Sharing out the kinetic energy in H₅⁴⁺ as a piece of the simple cubic lattice

Nuclei 1–5, each of charge 1, are fixed at (0,1,1), (1,0,1), (1,1,0), (1,1,1) and (1,1,2), in units of 4. An electron in ℝ³, at distances r₁, …, r₅ from them, has H = −½Δ − 1/r₁ − … − 1/r₅ in atomic units. How well do fragments of fewer than 5 nuclei bound its ground energy E from below?

Bounds are rounded outwards (lower ones down, upper ones up). Gaps, and the percentages of them closed, come from the printed bounds.

The point group C₂v makes the sites within {1,2} and {3,5} equivalent. The distances are
site | to 1 | to 2 | to 3 | to 4 | to 5
1 | 0 | 5.66 | 5.66 | 4 | 5.66
3 | 5.66 | 5.66 | 0 | 4 | 8
4 | 4 | 4 | 4 | 0 | 4

If H is an average of Hamiltonians with charges on fewer sites, E is at least the average of their ground energies, since H's ground state is a trial state for each of these fragments. If each fragment's weight is shared among its images under C₂v, it's enough to match the total charges 2 on {1,2}, 2 on {3,5} and 1 on {4}. Single atoms do best with charge 5 each and the weights 2/5, 2/5 and 1/5, which gives E ≥ −12.5. For more sites, a search with linear programs picks weights, and charges in steps of 0.5. Pairs are certified in spheroidal coordinates, larger fragments by Birman–Schwinger.

With nearest-neighbour pairs:
−½Δ − 4/r₁ ≥ −8, weight 1/6
−½Δ − 4/r₁ − 3/r₄ (sites 4 apart) ≥ −8.751, weight 1/3
−½Δ − 4/r₃ ≥ −8, weight 1/2
The charges add up: (1/6)(4) + (1/3)(4) = 2 on {1,2}; (1/2)(4) = 2 on {3,5}; (1/3)(3) = 1 on {4}. So E ≥ −(1/6)(8) − (1/3)(8.751) − (1/2)(8) ≥ −8.251.

With all pairs:
−½Δ − 2.5/r₁ − 2.5/r₂ (sites 5.66 apart) ≥ −3.568, weight 1/5
−½Δ − 2.5/r₁ − 2.5/r₄ (sites 4 apart) ≥ −3.754, weight 2/5
−½Δ − 2.5/r₃ − 2.5/r₅ (sites 8 apart) ≥ −3.438, weight 2/5
The charges add up: (1/5)(5) + (2/5)(2.5) = 2 on {1,2}; (2/5)(5) = 2 on {3,5}; (2/5)(2.5) = 1 on {4}. So E ≥ −(1/5)(3.568) − (2/5)(3.754) − (2/5)(3.438) ≥ −3.591.

With triples:
−½Δ − 2/r₁ − 2/r₂ − 2/r₄ (sites 5.66, 4, 4 apart) ≥ −3.029, weight 1/3
−½Δ − 1.5/r₁ − 1.5/r₃ − 1.5/r₅ (sites 5.66, 5.66, 8 apart) ≥ −1.672, weight 4/9
−½Δ − 1.5/r₃ − 1.5/r₄ − 1.5/r₅ (sites 4, 8, 4 apart) ≥ −1.886, weight 2/9
The charges add up: (1/3)(4) + (4/9)(1.5) = 2 on {1,2}; (4/9)(3) + (2/9)(3) = 2 on {3,5}; (1/3)(2) + (2/9)(1.5) = 1 on {4}. So E ≥ −(1/3)(3.029) − (4/9)(1.672) − (2/9)(1.886) ≥ −2.172.

With quadruples:
−½Δ − 1.5/r₁ − 1.5/r₂ − 1.5/r₃ − 1.5/r₄ (sites 5.66, 5.66, 4, 5.66, 4, 4 apart) ≥ −2.275, weight 1/3
−½Δ − 1/r₁ − 1/r₂ − 1/r₃ − 1/r₅ (sites 5.66, 5.66, 5.66, 5.66, 5.66, 8 apart) ≥ −1.073, weight 1/4
−½Δ − 1/r₁ − 1/r₃ − 1/r₄ − 1/r₅ (sites 5.66, 4, 5.66, 4, 8, 4 apart) ≥ −1.275, weight 1/4
−½Δ − 1.5/r₁ − 1.5/r₃ − 1.5/r₄ − 1.5/r₅ ≥ −2.271, weight 1/6
The charges add up: (1/3)(3) + (1/4)(2) + (1/4)(1) + (1/6)(1.5) = 2 on {1,2}; (1/3)(1.5) + (1/4)(2) + (1/4)(2) + (1/6)(3) = 2 on {3,5}; (1/3)(1.5) + (1/4)(1) + (1/6)(1.5) = 1 on {4}. So E ≥ −(1/3)(2.275) − (1/4)(1.073) − (1/4)(1.275) − (1/6)(2.271) ≥ −1.724.

All 5 nuclei together, with 13 Sturmian shells each, give −1.5278 ≤ E ≤ −1.5185 in 1.9 s. Gaps are measured from −1.5185.
fragments | site sets tried | lower | gap/(−E) | previous gap closed | added time
atoms | 3 | −12.5 | 723% | – | –
nearest-neighbour pairs | 2 | −8.251 | 443% | 39% | 0.1 s
all pairs | 5 | −3.591 | 136% | 69% | 0.1 s
triples | 5 | −2.172 | 43% | 68% | 7.8 s
quadruples | 3 | −1.724 | 14% | 69% | 11 s

By weight, the chosen pairs are 5.93 apart, against 5.23 over all 10 pairs. Searching again without one pair and its equivalents takes −3.591 to −3.643 for {3,5}, −3.617 for {1,2} and −3.617 for {1,4}. The pair bound lets each fragment choose its own state, with these uncertified moments:
state | ⟨−½Δ⟩ | ⟨1/r⟩ at 1,2 | ⟨1/r⟩ at 3,5 | ⟨1/r⟩ at 4
{1,2}, charges 2.5, 2.5 | 3.12 | 1.34 | – | –
{1,4}, charges 2.5, 2.5 | 3.10 | 1.37 | – | 1.37
{3,5}, charges 2.5, 2.5 | 3.12 | – | 1.31 | –
all 5 | 0.45 | 0.282 | 0.255 | 0.901
On average they pay 3.11 of kinetic energy for 6.70 of attraction, where the real state pays 0.45 for 2.0.

The nuclei repel by at least 2.008, so the −2.172 from triples, unlike the atoms' bound, puts this geometry above −0.5, the energy of hydrogen and 4 distant bare nuclei.